The one-dimensional soft-Coulomb model of [H–He–H–H–H]²⁺

Four electrons on a continuous line repel by w(r) = 1/√(r² + 1), in atomic units. Fixed nuclei of charges 1, 2, 1, 1 and 1 at x = −7, −4, 0, 3 and 7 attract each with v(x) = −1/√((x + 7)² + 1) − 2/√((x + 4)² + 1) − 1/√(x² + 1) − 1/√((x − 3)² + 1) − 1/√((x − 7)² + 1). E is the lowest singlet. Nuclear repulsion is not included.

Bounds, including those on v and orbital energies, are rounded outwards (lower ones down, upper ones up). Gaps come from the printed numbers.

Cutting the line at ±15 with Neumann conditions can only lower E, and v ≥ −0.473 outside. With one, two, three or four electrons out there, their repulsion dropped and the rest bounded as below, the energy is at least −5.364 − 0.473 = −5.837, −3.965 − 2 × 0.473 = −4.911, −2.312 − 3 × 0.473 = −3.731 or −4 × 0.473 = −1.892. So a lower bound for |x| < 15 holds on the whole line, up to −5.837.

At the nuclei, v(−7) = −1 − 2/√10 − 1/√50 − 1/√101 − 1/√197 = −1.945, v(−4) = −1/√10 − 2 − 1/√17 − 1/√50 − 1/√122 = −2.791, v(0) = −1/√50 − 2/√17 − 1 − 1/√10 − 1/√50 = −2.084, v(3) = −1/√101 − 2/√50 − 1/√10 − 1 − 1/√17 = −1.941 and v(7) = −1/√197 − 2/√122 − 1/√50 − 1/√17 − 1 = −1.636. Inside the cuts, orbitals 1 to 6 have energies of at least −2.312, −1.852, −1.724, −1.587, −1.392, −1.305. Dropping w gives E ≥ −2 × 2.312 − 2 × 1.852 = −8.328.

A preliminary trial state gives E ≤ −6.33. Bazley's inequality w ≥ P[P(w + c)⁻¹P]⁻¹P − c holds for any projection P and shift c > 0. If P keeps the orbital products with energy under the cutoff −6.33 + 6c, all others stay at or above −6.33, and a finite matrix gives the bound. Projected singly, the pairs in the orbitals (1,1,2,2), even or odd under exchange, would trade means for harmonic means:
pair | number | ⟨w⟩ | 1/⟨1/(w + 0.05)⟩ − 0.05
(1,1) even | 1 | 0.733 | 0.660
(1,2) odd | 3 | 0.315 − 0.028 ≈ 0.287 | 0.246
(1,2) even | 1 | 0.315 + 0.028 ≈ 0.343 | 0.266
(2,2) even | 1 | 0.518 | 0.372
First order is about −8.328 + 0.733 + 3 × 0.287 + 0.343 + 0.518 ≈ −5.873. The cutoff −6.03 keeps 297 singlets and gives −6.362. The best trial state's main configurations in the first eight orbitals have these uncertified weights.
orbitals | energy | in that matrix's lowest state | in the best trial state
(1,1,2,4) | −2 × 2.312 − 1.852 − 1.587 = −8.063 | 0.2232 | 0.2217
(1,1,2,5) | −2 × 2.312 − 1.852 − 1.392 = −7.868 | 0.1832 | 0.1771
(1,1,2,6) | −2 × 2.312 − 1.852 − 1.305 = −7.781 | 0.1396 | 0.1337
(1,1,2,2) | −2 × 2.312 − 2 × 1.852 = −8.328 | 0.1277 | 0.1282
(1,1,2,3) | −2 × 2.312 − 1.852 − 1.724 = −8.200 | 0.0950 | 0.0945
(1,1,3,6) | −2 × 2.312 − 1.724 − 1.305 = −7.653 | 0.0389 | 0.0376
(1,2,3,4) | −2.312 − 1.852 − 1.724 − 1.587 = −7.475 | 0.0232 | 0.0256
all others | – | 0.1692 | 0.1816

Rayleigh–Ritz with walls at ±15 gives upper bounds, and gaps are relative to w's effect, 1.98.
c | cutoff | Neumann states | lower | upper | gap | time
0.05 | −6.03 | 297 | −6.362 | −6.350 | 0.61% | 0.22 s
0.2 | −5.13 | 989 | −6.3565 | −6.3528 | 0.19% | 0.74 s
So −6.3565 ≤ E ≤ −6.3528. Removing electrons in turn (the least spin is lowest, by Lieb–Mattis) leaves [H–He–H–H–H]³⁺ in [−5.3625, −5.3608], costing 0.9903 to 0.9957, then [H–He–H–H–H]⁴⁺ in [−3.96447, −3.96445], costing 1.39633 to 1.39805, then [H–He–H–H–H]⁵⁺ in [−2.31158, −2.31157], costing 1.65287 to 1.65290.

Moving the five nuclei gives:
spacings | nuclear repulsion | that plus E
2, 3, 2, 3 | 3.5638 | [−3.8560, −3.8518]
2.5, 3.5, 2.5, 3.5 | 3.0052 | [−3.8207, −3.8155]
3, 4, 3, 4 | 2.593798 | [−3.7628, −3.7590]
3.5, 4.5, 3.5, 4.5 | 2.2796 | [−3.7097, −3.7017]
4.5, 5.5, 4.5, 5.5 | 1.8330 | [−3.631, −3.615]
The total rises at each step outwards.